The magnetization curve of the spin-3/2 XXZ chain with single-ion anisotropy

Each site n ∈ ℤ has a spin Sₙ of length 3/2 (ħ = 1), and

H = H₀ − h Sᶻ_total, with H₀ = Σₙ [SˣₙSˣₙ₊₁ + SʸₙSʸₙ₊₁ + 1.5 SᶻₙSᶻₙ₊₁ + 0.25 (Sᶻₙ)²].

Bound M, the ground state's Sᶻ per site, for h ≥ 0.

Bounds on energies, M and h are rounded outwards (lower ones down, upper ones up). Widths come from the printed bounds.

Let e(h) be the ground-state energy per site. At h = 1.5, the translates of

K = 0.3 (Sˣ₁Sˣ₂ + Sʸ₁Sʸ₂) + 0.4 (Sˣ₂Sˣ₃ + Sʸ₂Sʸ₃) + 0.3 (Sˣ₃Sˣ₄ + Sʸ₃Sʸ₄) + 0.3 Sᶻ₁Sᶻ₂ + 0.9 Sᶻ₂Sᶻ₃ + 0.3 Sᶻ₃Sᶻ₄ + 0.125 (Sᶻ₂)² + 0.125 (Sᶻ₃)² − 0.2 Sᶻ₁ − 0.55 Sᶻ₂ − 0.55 Sᶻ₃ − 0.2 Sᶻ₄

add up to H. The lowest sectors of K begin at −2.917 for total Sᶻ = −1 (40 states), −3.31504 for 0 (44), −3.288 for 1 (40) and −3.165 for 2 (31). So e(1.5) ≥ −3.316.

Below, L ≤ e comes in the same way from clusters of up to six spins, with optimized weights. These are separate certificates, which are not printed, and L(1.5) = −3.234 improves on the bound from K. A matrix-product state with ⟨H₀⟩ ≤ ε and magnetization m (both rounded safely) gives e ≤ U = ε − hm, rounded up. Reversing all spins shows that M ≥ 0 for h > 0. A ground state at h is a trial state at h′, so (h′ − h)M ≤ U(h) − L(h′), and the best h′ on each side gives the last column. A cluster certificate proves M = 1.5 for h > 8.001.

h | ε | m | U | L | proved M
0 | −3.197 | 0 | −3.197 | −3.212 | within ±0.025
0.75 | −3.197 | 0 | −3.197 | −3.217 | 0 to 0.050
1.5 | −3.197 | 0 | −3.197 | −3.234 | 0 to 0.12
2.25 | −2.628 | 0.2603 | −3.2136 | −3.284 | 0.0007 to 0.43
3 | −2.1831 | 0.4312 | −3.4767 | −3.531 | 0.25 to 0.58
3.75 | −1.6859 | 0.5787 | −3.856 | −3.905 | 0.43 to 0.72
4.5 | −1.0936 | 0.7223 | −4.3439 | −4.389 | 0.58 to 0.86
5.25 | −0.3974 | 0.8651 | −4.9391 | −4.982 | 0.73 to 1.00
6 | 0.4184 | 1.0101 | −5.6422 | −5.682 | 0.88 to 1.13
6.75 | 1.3468 | 1.1558 | −6.4548 | −6.488 | 1.03 to 1.26
7.5 | 2.4041 | 1.304 | −7.3759 | −7.396 | 1.18 to 1.42
8.25 | 3.9375 | 1.5 | −8.4375 | −8.4375 | 1.5

The trial energy −3.197 exceeds L(2.25) by at most 0.087, so M ≤ 0.087/(2.25 − h) below 2.25. For 0 < h ≤ 1.125, this keeps M within 0 to 0.078. The trial state at h = 0 has, averaged over n, ⟨SˣₙSˣₙ₊₁ + SʸₙSʸₙ₊₁⟩ = −0.872, ⟨SᶻₙSᶻₙ₊₁⟩ = −1.876 and ⟨(Sᶻₙ)²⟩ = 1.956.

At h = 0.75, the rows 0 and 1.5 give (−3.212 + 3.197)/0.75 ≤ M ≤ (−3.197 + 3.234)/0.75. That interval depends on the cluster as follows. The row S₁…S₄ beats the −3.316 of K on the same cluster, because K has simple weights in place of the optimal ones.

cluster | L(0) | L(1.5) | M(0.75) | width, as a part of saturation | time
S₁S₂ | −4.084 | −4.084 | 0 to 1.19 | 79% | 0.02 s
S₁S₂S₃ | −3.29 | −3.381 | 0 to 0.25 | 17% | 0.05 s
S₁…S₄ | −3.283 | −3.307 | 0 to 0.15 | 10% | 0.4 s
S₁…S₅ | −3.215 | −3.257 | 0 to 0.080 | 5.3% | 0.7 s
up to 6 spins | −3.212 | −3.234 | 0 to 0.050 | 3.3% | 7 s

The rounded table can't prove an exactly flat plateau, but it limits how wide one can be. A state of magnetization M has ⟨H₀⟩ ≥ L + hM for every row of the first table. To be a ground state it must lie at or below every trial energy, which is possible only between the fields listed here for chosen values of M.

M | ⟨H₀⟩ ≥ | lowest h | highest h
0 | −3.212 | 0 | (−2.628 + 3.212)/0.2603 ≤ 2.25
1/2 | −2.03 | (−2.03 + 2.628)/(0.5 − 0.2603) ≥ 2.49 | (−1.0936 + 2.03)/(0.7223 − 0.5) ≤ 4.22
1 | 0.318 | (0.318 + 0.3974)/(1 − 0.8651) ≥ 5.30 | (1.3468 − 0.318)/(1.1558 − 1) ≤ 6.61